Building a superpotential for a charge with two screening lengths in two dimensions, one function at a time

In the continuum in two dimensions, H = −½∇² + V(r) in atomic units, with V(r) = −(12e^(−r) + 10e^(−4r))/r. Bound the lowest level E with m = 0 and with |m| = 2 by factorizing H. Errors are relative to the binding energy.

Bounds are rounded outwards (lower ones down, upper ones up). Errors come from the printed numbers, unless stated otherwise.

For m = 0 and any φ(r), let A = d/dr − 1/(2r) + φ. On reduced radial functions H = ½A†A + L, where L = V + ½(φ′ + φ/r − φ²), so E ≥ inf L (Barta), as A†A ≥ 0. If the solution of Au = 0 has a finite norm and energy, it gives the upper bound ⟨L⟩. Maximizing inf L is a convex problem. Of 27 candidate terms, each step adds the one that does best and can be rounded and proved in interval arithmetic, with near ties going to the shorter formula. A few of the others, picked by rank, are compared with it, using unrounded and uncertified optima. The tables give each step's bounds, L at a few radii, and the time to round and prove the lower bound. Errors are measured from the middle of the node count's interval.

1. Alone, a constant leaves an error of 5.5%. Using 1/(0.1 + r) instead would make it 4.0 times as large, and using e^(−10r) instead would make it 4.4 times as large. With φ = 44, L = 22/r − 968 − 12e^(−r)/r − 10e^(−4r)/r ≥ −968, tightest at r = ∞. Here u = √r exp(−44r).
2. Adding 1/(0.1 + r) removes 92% of the error. That gain would be 99% as large with e^(−10r), under 1% with r/(0.01 + r²) and under 1% with 1/r. With φ = 42.93 + 0.12/(0.1 + r), L = 21.465/r − 921.49245 + 0.06/(r(0.1 + r)) − 5.1516/(0.1 + r) − 0.0672/(0.1 + r)² − 12e^(−r)/r − 10e^(−4r)/r ≥ −921.9, tightest at r ≈ 0.012 and ∞. Here u = √r (0.1 + r)^(−0.12) exp(−42.93r).
3. Adding r e^(−10r) removes 99% of the error. That gain would be 99.8% as large with e^(−20r), 90% with r e^(−100r²) and under 1% with 1/√r. With φ = 42.84 + 0.1161/(0.1 + r) + 9.475r e^(−10r), L = 21.42/r − 917.6328 + 0.05805/(r(0.1 + r)) − 4.973724/(0.1 + r) − 0.064789605/(0.1 + r)² − 12e^(−r)/r − 10e^(−4r)/r + 9.475e^(−10r) − 453.284r e^(−10r) − 1.1000475r e^(−10r)/(0.1 + r) − 44.8878125r²e^(−20r) ≥ −917.929, tightest at r ≈ 0.0047 and 0.034.
4. Adding r e^(−400r²) removes 58% of the error. That gain would be 78% as large with 1/r. With φ = 42.25 + 0.17501/(0.1 + r) + 16.9r e^(−10r) − 1.323r e^(−400r²), φ′ = −17.501/(1 + 10r)² + 169(0.1 − r)e^(−10r) + 1.323(800r² − 1)e^(−400r²) and L ≥ −917.898, tightest at r ≈ 0.011 and 0.047.

A validated node count gives −917.875184 < E < −917.875183.
step | lower | error | upper | error | L(0.001) | L(0.0078) | L(0.019) | L(0.038) | L(0.08) | time
1 | −968 | 5.5% | −917.8739 | 0.00014% | −916 | −917 | −918 | −919 | −922 | 9 ms
2 | −921.9 | 0.44% | −917.8706 | 0.00050% | −868.1 | −921.0 | −920.7 | −916.1 | −908.9 | 80 ms
3 | −917.929 | 0.0059% | −917.875156 | 3.0×10⁻⁶% | −917.641 | −917.914 | −917.894 | −917.924 | −917.033 | 0.1 s
4 | −917.898 | 0.0025% | −917.875149 | 3.8×10⁻⁶% | −917.872 | −917.897 | −917.894 | −917.889 | −917.248 | 0.2 s

Refitting without one term multiplies the final unrounded error by 110 (a constant), 2300 (1/(0.1 + r)), 29 (r e^(−10r)) and 2.4 (r e^(−400r²)).

For |m| = 2, L = V + ½(φ′ + 5φ/r − φ²).

1. Alone, e^(−0.5r) leaves an error of 11%. Using 1/(2 + r) instead would make it 1.4 times as large, and using 1/√r instead would make it 5.2 times as large. With φ = 8.8e^(−0.5r), L = 22e^(−0.5r)/r − 2.2e^(−0.5r) − 12e^(−r)/r − 38.72e^(−r) − 10e^(−4r)/r ≥ −8.24, tightest at r ≈ 0.55.
2. Adding r e^(−4r²) removes 80% of the error. That gain would be 94% as large with e^(−10r). With φ = 8.8e^(−0.5r) − 1.4r e^(−4r²), L = 22e^(−0.5r)/r − 2.2e^(−0.5r) − 12e^(−r)/r − 38.72e^(−r) − 10e^(−4r)/r − 4.2e^(−4r²) + 5.6r²e^(−4r²) + 12.32r e^(−r(0.5 + 4r)) − 0.98r²e^(−8r²) ≥ −7.56, tightest at r ≈ 0.35.
3. Adding r e^(−10r) removes 70% of the error. That gain would be 92% as large with r e^(−25r²). With φ = 8.94e^(−0.5r) − 1.82r e^(−4r²) − 3.9r e^(−10r), φ′ = −4.47e^(−0.5r) + 1.82(8r² − 1)e^(−4r²) + (39r − 3.9)e^(−10r) and L ≥ −7.442, tightest at r ≈ 0.32 and 0.66.

A validated node count gives −7.3909 < E < −7.3908.
step | lower | error | upper | error | L(0.1) | L(0.25) | L(0.42) | L(0.66) | L(1) | time
1 | −8.24 | 11% | u ∉ L² | – | −3.47 | −6.53 | −7.98 | −8.11 | −6.83 | 20 ms
2 | −7.56 | 2.3% | u ∉ L² | – | −6.33 | −7.45 | −7.53 | −7.41 | −6.67 | 60 ms
3 | −7.442 | 0.69% | u ∉ L² | – | −7.404 | −7.422 | −7.426 | −7.442 | −6.884 | 0.1 s

At step 3 the dual optimum (uncertified), the lowest-energy distribution that these terms can't rule out, puts probabilities 0.045, 0.544 and 0.411 at r ≈ 0.113, 0.317 and 0.665. Its ⟨r⟩ ≈ 0.451 and ⟨V⟩ ≈ −30.9 compare with the true 0.453 and −31.1.